N-representability conditions along a potential curve: starting from one C–C σ bond and two C–H σ bonds of the molecule C=C(C)SO with its C3–H10 bond stretched to 1.30 Å

We compare three geometries.
A. The molecule C₃H₆OS (SMILES C=C(C)SO, with its heavy atoms numbered from the left), with its C3–H10 bond stretched from 1.09 to 1.30 Å. Bond lengths in Å: C2–C3 1.49; C3–H9 1.09.
B. The molecule C₃H₆OS, with its C3–H10 bond stretched from 1.09 to 1.85 Å. Bond lengths in Å: C2–C3 1.49; C3–H9 1.09.
C. The molecule C₃H₆OS, with its C3–H10 bond stretched from 1.09 to 2.75 Å. Bond lengths in Å: C2–C3 1.49; C3–H9 1.09.

We keep 6 electrons in 6 atom-centred combinations of RHF/6-31G orbitals, and freeze the other 42. They are 1 = sp(C2→C3), 2 = sp(C3→C2), 3 = sp(C3→H9), 4 = s(H9), 5 = sp(C3→H10), 6 = s(H10). At C, 5 = p(C3→H10).

H = Σ h_pq E_pq + ½ Σ (pq|rs)(E_pq E_rs − δ_qr E_ps), where E_pq = a_p†a_q + b_p†b_q, and a and b annihilate up and down electrons. Our bounds are for this finite model, defined by these rounded integrals, with h_pq = h_qp, (pq|rs) = (qp|rs) = (rs|pq) and all others zero. Repulsion integrals under 15 were replaced by their mean field. All energies are in millihartree. H leaves out the nuclear repulsion and the frozen electrons' energy, which change with the geometry, so only the gaps can be compared between geometries. Each integral is given at A/B/C.
h11 = −2314/−2260/−2185, h22 = −2820/−2731/−2622, h33 = −2873/−2774/−2668, h44 = −2144/−2094/−2030, h55 = −2831/−2625/−2401, h66 = −2035/−1765/−1429, h12 = −469/−479/−471, h13 = −46/−50/−50, h14 = −60/−55/−55, h15 = −32/0/23, h16 = −45/−22/−7, h23 = −98/−139/−131, h24 = −60/−73/−58, h25 = −81/−39/−11, h26 = −26/−6/−1, h34 = −375/−397/−396, h35 = −87/−55/−17, h36 = −25/−6/2, h45 = −43/11/43, h46 = −49/−28/−13, h56 = −242/−76/0
(11|11) = 828/828/827, (11|22) = 500/502/502, (11|33) = 378/376/373, (11|44) = 265/265/264, (11|55) = 374/364/359, (11|66) = 249/214/174, (22|22) = 782/790/793, (22|33) = 642/641/638, (22|44) = 373/371/369, (22|55) = 625/591/563, (22|66) = 337/268/198, (33|33) = 784/796/802, (33|44) = 488/492/493, (33|55) = 630/596/568, (33|66) = 340/270/199, (44|44) = 817/820/822, (44|55) = 371/359/349, (44|66) = 245/208/164, (55|55) = 734/643/570, (55|66) = 432/330/229, (66|66) = 764/659/579
(23|23) = 67/65/63, (25|25) = 64/59/55, (35|35) = 67/62/59
(11|12) = 16/15/0, (11|13) = −22/−25/−27, (11|15) = −23/−25/−24, (11|23) = 23/23/22, (11|24) = 0/15/15, (11|25) = 18/0/0, (11|35) = −21/−20/−19, (22|12) = 0/16/16, (22|23) = 27/26/25, (22|24) = 20/21/22, (22|25) = 22/0/0, (22|34) = −21/−20/−19, (22|35) = −20/−21/−21, (22|45) = 16/0/0, (22|56) = −24/−26/−25, (33|13) = 17/19/20, (33|23) = 29/27/25, (33|25) = −21/−22/−20, (33|35) = 27/16/0, (33|56) = −24/−26/−24, (44|23) = 25/24/22, (44|24) = −19/−21/−23, (44|25) = −21/−20/−20, (44|34) = 25/24/23, (44|35) = 21/0/0, (44|45) = −20/−27/−29, (55|15) = 15/0/0, (55|23) = −17/0/0, (55|24) = 16/15/0, (55|25) = 30/26/19, (55|34) = −19/0/0, (55|35) = 32/28/19, (55|45) = 17/0/0, (55|56) = 0/−16/−17, (66|23) = −17/0/0, (66|25) = 24/19/0, (66|35) = 26/22/0
(25|35) = 0/0/18

We want one set of conditions that bounds the energy E of the lowest singlet well at all three geometries. Which are needed where? The variational 2-RDM (two-electron reduced density matrix) lower bound, or bootstrap, is a semidefinite program. Its unknowns are the one- and two-body moments (expectation values), and it minimizes ⟨H⟩ under conditions that the true state meets. The moments that it finds, the minimizer, need not be those of any state. They can be taken real, and averaged over spin rotations. We start with the sum rules ⟨N⟩ = 6, ⟨E_pq N⟩ = 6⟨E_pq⟩ and ⟨S²⟩ = 0, and with ⟨O†O⟩ ≥ 0 for every O that removes two electrons (the P condition), adds two (Q) or moves one (G). At each step we try further conditions, going on to larger ones, up to a limit, if none gains much. We shortlist them by their results, and from that list keep the cheapest that lowers the largest gap at least half as much as the best.

For orbital 1, say, α1 = a1†a1, β1 = b1†b1, α1′ = 1 − α1, n1 = E11, q1 = n1 − 1, S1 is its spin, and s1 projects on single occupation. Numbers are computed in floating point unless they are called proved. Proved bounds are rounded outwards. Unproved energies and gains can be off by 1 in their last digit, as we round them so that they add up. Working uses the printed numbers, an expectation value given without working uses the unrounded moments, and a 0 may be a small number rounded.

The upper bounds come from trial states. Their main configurations are given as the number of electrons in each orbital, with their weights rounded down.
At A, the lowest singlet eigenvector is at −10776.457, with 111111 21.3%, 112011 9.6%, 201111 8.0%, 111120 7.5%, 021111 7.2%, 110211 5.2%.
At B, the lowest singlet eigenvector is at −10124.400, with 111111 25.5%, 112011 11.3%, 201111 9.7%, 021111 8.5%, 110211 6.4%, 202011 4.8%.
At C, the lowest singlet eigenvector is at −9487.755, with 111111 30.9%, 112011 13.3%, 201111 12.2%, 021111 9.9%, 110211 7.9%, 202011 5.9%.

Step 1. P, Q and G leave gaps of 3.997, 4.794 and 6.029.

We look at A. We show a few of the moments, rounded, in units of 10⁻⁴. We mostly pick ones that differ a lot from the trial state's, or that a test below depends on.
moment | meaning | trial state | minimizer
S1·S6 | spin correlation of sp(C2→C3) and s(H10) | 133 | 168
S2·S5 | spin correlation of sp(C3→C2) and sp(C3→H10) | 134 | 170
S3·S4 | spin correlation of sp(C3→H9) and s(H9) | −4371 | −4433
S3·S5 | spin correlation of sp(C3→H9) and sp(C3→H10) | 155 | 186
E42 | an electron from sp(C3→C2) to s(H9) | 44 | 52
E32² | a pair from sp(C3→C2) to sp(C3→H9) | −56 | −102
E53E64 | electrons from sp(C3→H9) to sp(C3→H10) and from s(H9) to s(H10) | 79 | 141
Against the trial state, the minimizer changes the terms of H that move no electrons by −6.82. Among the others, it saves most on moving a pair from sp(C3→C2) to sp(C3→H9) (−0.31), then an electron from sp(C3→C2) to s(H9) (−0.27), then a pair from sp(C3→H9) to sp(C3→H10) (−0.26).

To find the numbered tests, we scan thousands of simple inequalities at the minimizer, and pick a few that it breaks, favouring short ones with a large estimated gain. For contrast, we sometimes add one that it meets.

Erdahl's T2 condition is ⟨O†O + OO†⟩ ≥ 0 for any sum O of products of a creator followed by two annihilators. The three-body terms cancel.
(1) This tests the spins and occupations of sp(C3→H9), s(H9) and sp(C3→H10) with the T2 operators u = b3†a3a4, v = b3†a5a6 and w = b5†a4a5, writing (u,v) for ⟨u†v + vu†⟩.
(u,u) = ⟨α3β3′α4 + α3′β3α4′⟩ = ⟨β3 − α3β3 + α3α4 − β3α4⟩ = 5612 − 2655 + 2 − 2958 = 1
(v,v) = ⟨β3′α5α6 + β3α5′α6′⟩ = ⟨β3 − β3α5 − β3α6 + α5α6⟩ = 5612 − 2883 − 2729 + 1 = 1
(w,w) = ⟨α4α5β5′ + α4′α5′β5⟩ = ⟨β5 + α4α5 − α4β5 − α5β5⟩ = 5346 + 2338 − 2462 − 2201 = 3021
(u,v) = ⟨a5†a6†a4a3⟩ = 0
(u,w) = ⟨a3†b5†b3a5⟩ = −124
(v,w) = ⟨a6†b5†b3a4⟩ = 71
For O = 20u − 10v + w, (O,O) = 400(1) + 100(1) + 3021 − 400(0) + 40(−124) − 20(71) = −2859, which is impossible. The trial state gives 3991.

We look at B.
moment | meaning | trial state | minimizer
S3·S5 | spin correlation of sp(C3→H9) and sp(C3→H10) | 209 | 305
S4·S6 | spin correlation of s(H9) and s(H10) | 202 | 295
S5·S6 | spin correlation of sp(C3→H10) and s(H10) | −5576 | −5637
E42 | an electron from sp(C3→C2) to s(H9) | 9 | 19
E32² | a pair from sp(C3→C2) to sp(C3→H9) | −56 | −120
Against the trial state, the minimizer changes the terms of H that move no electrons by −9.21. Among the others, it saves most on moving a pair from sp(C3→C2) to sp(C3→H9) (−0.41), then an electron from sp(C3→C2) to s(H9) (−0.34), then an electron from sp(C2→C3) to sp(C3→H9) (−0.19).

(2) This tests the spins and occupations of sp(C3→H9), sp(C3→H10) and s(H10) with the T2 operators u = b5†a5a6, v = b1†a1a6 and w = b3†a3a6.
(u,u) = ⟨α5β5′α6 + α5′β5α6′⟩ = ⟨β5 − α5β5 + α5α6 − β5α6⟩ = 4948 − 1190 + 8 − 3766 = 0
(v,v) = ⟨α1β1′α6 + α1′β1α6′⟩ = ⟨β1 − α1β1 + α1α6 − β1α6⟩ = 5124 − 2187 + 2620 − 2457 = 3100
(w,w) = ⟨α3β3′α6 + α3′β3α6′⟩ = ⟨β3 − α3β3 + α3α6 − β3α6⟩ = 5622 − 2663 + 2783 − 2988 = 2754
(u,v) = ⟨−a1†b5†b1a5⟩ = −171
(u,w) = ⟨−a3†b5†b3a5⟩ = 203
(v,w) = ⟨−a1†b3†b1a3⟩ = −96
For O = 19u + v − w, (O,O) = 361(0) + 3100 + 2754 + 38(−171) − 38(203) − 2(−96) = −8166, which is impossible. The trial state gives 2304. Mixing in 8166/10470 ≈ 78% of the trial state would repair it, so alone it can close at most that much of the gap.

We look at C.
moment | meaning | trial state | minimizer
S1·S6 | spin correlation of sp(C2→C3) and s(H10) | 198 | 343
S2·S5 | spin correlation of sp(C3→C2) and p(C3→H10) | 216 | 365
S3·S5 | spin correlation of sp(C3→H9) and p(C3→H10) | 274 | 429
S5·S6 | spin correlation of p(C3→H10) and s(H10) | −6711 | −6761
E32² | a pair from sp(C3→C2) to sp(C3→H9) | −57 | −123
Against the trial state, the minimizer changes the terms of H that move no electrons by −10.82. Among the others, it saves most on moving a pair from sp(C3→C2) to sp(C3→H9) (−0.42), then an electron from sp(C3→C2) to sp(C3→H9) (−0.38).

(3) This tests the spins and occupations of sp(C3→H9), p(C3→H10) and s(H10) with the T2 operators u = b5†a5a6 and v = b3†a3a6.
(u,u) = ⟨α5β5′α6 + α5′β5α6′⟩ = ⟨β5 − α5β5 + α5α6 − β5α6⟩ = 4866 − 359 + 5 − 4512 = 0
(v,v) = ⟨α3β3′α6 + α3′β3α6′⟩ = ⟨β3 − α3β3 + α3α6 − β3α6⟩ = 5584 − 2610 + 2713 − 3011 = 2676
(u,v) = ⟨−a3†b5†b3a5⟩ = 286
For O = 10u − v, (O,O) = 100(0) + 2676 − 20(286) = −3044, which is impossible. The trial state gives 1341.

(4) An orbital that is empty or doubly occupied acts as a spin ½ (Anderson's pseudospin), which adding a pair flips. W = ¼[(n5 − 1)(n6 − 1) − (E56² + E65²)] is a product of the pseudospins of p(C3→H10) and s(H10). It is ¼ or −¾ if neither is singly occupied, and otherwise 0. So W ≥ −¾(1 − s6).
⟨¾(1 − s6) + W⟩ = ⟨¾ − ¾ s6 + ¼ q5q6 − ½ E65²⟩ = 7500 − ¾(9135) + ¼(−868) − ½(845) = 9.25, so it holds. The trial state gives 16.1.

T1 is like T2, but for products of three annihilators. Braces limit O to some orbitals. Three sets in braces give the orbitals for each of O's three factors. Doublet or quartet limits O to that spin. We can ask that a few orbitals have a positive reduced density matrix, with only the electron numbers and spins that the other orbitals can complete. Its higher moments are new unknowns, shared with any other condition on those orbitals.
A condition's cost is its number of Lagrange multipliers: one for an equation or inequality, and r(r + 1)/2 for each spin block with r rows, which makes 2034 for P, Q and G. Its gain is the rise in the bound when we add it and solve again.
To search for good orbitals for a type of condition, we estimate the gains of many choices at one geometry, solve with up to three of the most promising, and list the best at that geometry. Other candidates may just take the orbitals of a numbered test. In all we solve with 18 conditions, and list 9.
condition | cost | gain at A | gain at B | gain at C | largest gap
(2) alone | 1 | 0.284 | 0.477 | 0.848 | 5.181
density matrix of {5,6} | 15 | 0.000 | 0.000 | 0.045 | 5.984
T1 on {3,4,5} | 37 | 0.223 | 0.350 | 1.028 | 5.001
T1 on {3,5}{4,6}{4,6} | 39 | 0.780 | 0.429 | 0.472 | 5.557
T1 on {5}{1,4}{2,3} | 46 | 0.449 | 0.796 | 2.066 | 3.998
density matrix of {3,4,5} | 105 | 0.513 | 0.770 | 1.411 | 4.618
density matrix of {3,5,6} | 105 | 0.568 | 0.518 | 0.816 | 5.213
quartet T2 on {3,4,5}†{3,5,6}{4,5,6} | 171 | 1.026 | 1.088 | 1.594 | 4.435
T2 on {3,5}†{3,5}{4,6} | 172 | 0.803 | 0.710 | 0.862 | 5.167
We keep T1 on {3,4,5}, and the gaps become 3.774, 4.444 and 5.001.

Step 2. The largest gap is at C.
moment | meaning | trial state | minimizer
S1·S2 | spin correlation of sp(C2→C3) and sp(C3→C2) | −4322 | −4394
S1·S6 | spin correlation of sp(C2→C3) and s(H10) | 198 | 338
S2·S5 | spin correlation of sp(C3→C2) and p(C3→H10) | 216 | 368
S2·S6 | spin correlation of sp(C3→C2) and s(H10) | −240 | −377
E65 | an electron from p(C3→H10) to s(H10) | 5614 | 5612

(5) X = β1 + β2 + β6 − α1 − α2 takes integer values, so X(X − 1) ≥ 0.
⟨½X(X − 1)⟩ = ⟨α1 + α2 − α1β1 + α1α2 − β1α2 − α1β2 + β1β2 − α1β6 + β1β6 − α2β2 − α2β6 + β2β6⟩ = −4, which is impossible. The trial state gives 16. So alone it can close at most 4/20 ≈ 20% of the gap.

(6) This tests the amplitude for moving an electron from sp(C2→C3) to p(C3→H10) with the T2 operators u = b2†a1a2, v = b2†a2a5 and w = b5†a1a5.
(u,u) = ⟨α1α2β2′ + α1′α2′β2⟩ = ⟨β2 + α1α2 − α1β2 − α2β2⟩ = 4818 + 20 − 2950 − 1883 = 5
(v,v) = ⟨α2β2′α5 + α2′β2α5′⟩ = ⟨β2 − α2β2 + α2α5 − β2α5⟩ = 4818 − 1883 + 2438 − 2193 = 3180
(w,w) = ⟨α1α5β5′ + α1′α5′β5⟩ = ⟨β5 + α1α5 − α1β5 − α5β5⟩ = 4869 + 2429 − 2672 − 369 = 4257
(u,v) = ⟨−a5†a1α2 + a5†a1β2⟩ = −(−202) + (−109) = 93
(u,w) = ⟨−a2†b5†b2a5⟩ = 245
(v,w) = ⟨−a2†b5†b2a1⟩ = −93
For O = 20u − v − w, (O,O) = 400(5) + 3180 + 4257 − 40(93) − 40(245) + 2(−93) = −4269, which is impossible. The trial state gives 4531. So alone it can close at most 4269/8800 ≈ 49% of the gap.

T2′ extends T2 by letting each of its two squares add its own single annihilators, on any of the same orbitals, to O.
We solve with 28 conditions, and list 11.
condition | cost | gain at A | gain at B | gain at C | largest gap
(6) alone | 1 | 0.000 | 0.096 | 0.247 | 4.754
(5) alone | 1 | 0.000 | 0.001 | 0.049 | 4.952
density matrix of {1,2} | 15 | 0.000 | 0.000 | 0.000 | 5.001
T1 on {1,2,5} | 37 | 0.190 | 0.324 | 0.684 | 4.317
T2 on {1,2} | 39 | 0.000 | 0.000 | 0.000 | 5.001
quartet T2 on {2,5}†{1,6}{2,5,6} | 55 | 0.711 | 0.617 | 0.552 | 4.449
T2′ on {1,2} | 81 | 0.000 | 0.000 | 0.000 | 5.001
density matrix of {1,2,5} | 105 | 0.599 | 0.788 | 0.968 | 4.033
T1 on {2,6}{1,2,5}{1,5,6} | 181 | 0.868 | 0.831 | 1.031 | 3.970
T1 on {1,2,3,5} | 220 | 0.471 | 0.654 | 1.124 | 3.877
T2′ on {1,2,3}†{1,2}{2,5} | 480 | 0.277 | 0.467 | 0.956 | 4.045
We keep T1 on {1,2,5}, and the gaps become 3.584, 4.120 and 4.317.

Step 3. The largest gap is at C.
moment | meaning | trial state | minimizer
S1·S4 | spin correlation of sp(C2→C3) and s(H9) | 109 | 167
S2·S3 | spin correlation of sp(C3→C2) and sp(C3→H9) | 111 | 171
S3·S6 | spin correlation of sp(C3→H9) and s(H10) | −311 | −362
E65 | an electron from p(C3→H10) to s(H10) | 5614 | 5659
E31E42 | electrons from sp(C2→C3) to sp(C3→H9) and from sp(C3→C2) to s(H9) | 76 | 121

(7) This tests the amplitude for moving two electrons from sp(C2→C3) and sp(C3→C2) to sp(C3→H9) and s(H9) with the T2 operators u = b6†a3a4, v = b6†a1a2 and w = b5†a2a6.
(u,u) = ⟨α3α4β6′ + α3′α4′β6⟩ = ⟨β6 + α3α4 − α3β6 − α4β6⟩ = 5092 + 39 − 2991 − 2140 = 0
(v,v) = ⟨α1α2β6′ + α1′α2′β6⟩ = ⟨β6 + α1α2 − α1β6 − α2β6⟩ = 5092 + 22 − 2544 − 2569 = 1
(w,w) = ⟨α2β5′α6 + α2′β5α6′⟩ = ⟨β5 − α2β5 + α2α6 − β5α6⟩ = 4867 − 2229 + 2385 − 4486 = 537
(u,v) = ⟨a3†a4†a2a1⟩ = 4
(u,w) = 0
(v,w) = ⟨a6†b6†b5a1⟩ = −26
For O = 20u − 19v − w, (O,O) = 400(0) + 361(1) + 537 − 760(4) − 40(0) + 38(−26) = −3130, which is impossible. The trial state gives 1289.

(8) The spin of sp(C2→C3) can couple to sp(C3→C2) only while that holds one electron, and S1·S2 is −¾ in a singlet and ¼ in a triplet. So S1·S2 ≥ −¾ s2.
⟨¾ s2 + S1·S2⟩ = ¾(5844) + (−4369) = 14, so it holds. The trial state gives 28.6.

We solve with 29 conditions, and list 11.
condition | cost | gain at A | gain at B | gain at C | largest gap
(8) for every choice of orbitals | 30 | 0.000 | 0.000 | 0.000 | 4.317
T1 on {3,5,6} | 37 | 0.036 | 0.067 | 0.049 | 4.268
T2 on {1,2} | 39 | 0.000 | 0.000 | 0.000 | 4.317
T2′ on {1,2} | 81 | 0.000 | 0.000 | 0.000 | 4.317
density matrix of {1,2,3} | 105 | 0.301 | 0.192 | 0.163 | 4.154
T1 on {3,6}{5,6}{3,4,5} | 130 | 0.775 | 0.580 | 0.506 | 3.811
T2 on {5,6}†{2,4}{1,3,6} | 378 | 0.066 | 0.102 | 0.193 | 4.124
quartet T2 on {1,2,3,4,5}†{3,5,6}{4,5,6} | 465 | 0.769 | 0.827 | 0.750 | 3.567
T2′ on {3,4,6} | 606 | 0.047 | 0.201 | 0.271 | 4.046
T1 on {1,2,3,4,5} | 875 | 1.295 | 1.652 | 2.077 | 2.468
T2 on {1,3,4,5}†{4,6}{3,4,5} | 1200 | 0.753 | 0.696 | 0.569 | 3.748
We keep T1 on {1,2,3,4,5}, and the gaps become 2.289, 2.468 and 2.240.

Step 4. The largest gap is at B.
moment | meaning | trial state | minimizer
S1·S6 | spin correlation of sp(C2→C3) and s(H10) | 168 | 213
S2·S5 | spin correlation of sp(C3→C2) and sp(C3→H10) | 177 | 223
S4·S6 | spin correlation of s(H9) and s(H10) | 202 | 249
E52² | a pair from sp(C3→C2) to sp(C3→H10) | −30 | −84
E53² | a pair from sp(C3→H9) to sp(C3→H10) | −42 | −98

We solve with 22 conditions, and list 9.
condition | cost | gain at A | gain at B | gain at C | largest gap
T1 on {5,6}{3,5,6}{2,3,4,6} | 328 | 0.519 | 0.427 | 0.405 | 2.041
T2 on {3,5,6} | 423 | 0.050 | 0.000 | 0.009 | 2.468
T2 on {3,4,5} | 423 | 0.012 | 0.030 | 0.021 | 2.438
quartet T2 on {2,3,4,5}†{1,2,5,6}{2,4,5,6} | 820 | 0.755 | 0.560 | 0.220 | 2.020
density matrix of {3,4,5,6} | 860 | 0.825 | 0.679 | 0.564 | 1.789
T1 on {2,3,4,5,6} | 875 | 0.684 | 0.560 | 0.594 | 1.908
all of T1 | 2695 | 1.770 | 1.526 | 1.234 | 1.006
quartet T2 on {1,3,4,5,6}†{1,3,4,5,6}{2,3,4,5,6} | 2850 | 1.428 | 1.324 | 0.978 | 1.262
T2′ on {1,4,5,6} | 2928 | 0.834 | 0.757 | 0.467 | 1.773
We keep all of T1, and the gaps become 0.519, 0.942 and 1.006.

Step 5. The largest gap is at C.
moment | meaning | trial state | minimizer
S1·S5 | spin correlation of sp(C2→C3) and p(C3→H10) | −229 | −253
S1·S6 | spin correlation of sp(C2→C3) and s(H10) | 198 | 218
S2·S6 | spin correlation of sp(C3→C2) and s(H10) | −240 | −264
E32 | an electron from sp(C3→C2) to sp(C3→H9) | 19 | 24
E65 | an electron from p(C3→H10) to s(H10) | 5614 | 5615

We solve with 15 conditions, and list 6.
condition | cost | gain at A | gain at B | gain at C | largest gap
T2 on {1,2,3} | 423 | 0.000 | 0.000 | 0.000 | 1.006
density matrix of {2,3,5,6} | 860 | 0.075 | 0.372 | 0.341 | 0.665
T2 on {1,2,3,4} | 2380 | 0.000 | 0.000 | 0.000 | 1.006
T2 on {2,3,5,6} | 2380 | 0.000 | 0.000 | 0.017 | 0.989
quartet T2 on {1,3,4,5,6}†{1,3,4,5,6}{2,3,4,5,6} | 2850 | 0.066 | 0.190 | 0.128 | 0.878
quartet T2 on {1,2,3,4,5}†{1,3,4,5,6}{2,3,4,5,6} | 2850 | 0.073 | 0.160 | 0.139 | 0.867
We keep the density matrix of {2,3,5,6}, and the gaps become 0.444, 0.570 and 0.665.

The non-parallelity error, the largest gap less the smallest, has gone from 2.032 to 0.221. For comparison, P, Q and G would leave 0.519, 0.942 and 1.006 with all of T1 at a cost of 2695, or 0.044, 0.067 and 0.070 with all of T2′ at a cost of 30201.

For the conditions that we kept, the Lagrange multipliers write H as a constant plus terms with nonnegative expectation values (a sum-of-squares certificate, too long to print). Rounding them and the trial states, checking in exact arithmetic and rounding the result outwards proves −10776.902 ≤ E(A) ≤ −10776.457, −10124.971 ≤ E(B) ≤ −10124.399 and −9488.421 ≤ E(C) ≤ −9487.755.
Evaluating the certificate in the trial state shows where the remaining gap at C is, rounded so as to add up: 0.004 in P, 0.018 in Q, 0.194 in G, 0.413 in all of T1 and 0.036 in the density matrix of {2,3,5,6}. The other conditions have under 0.001 each.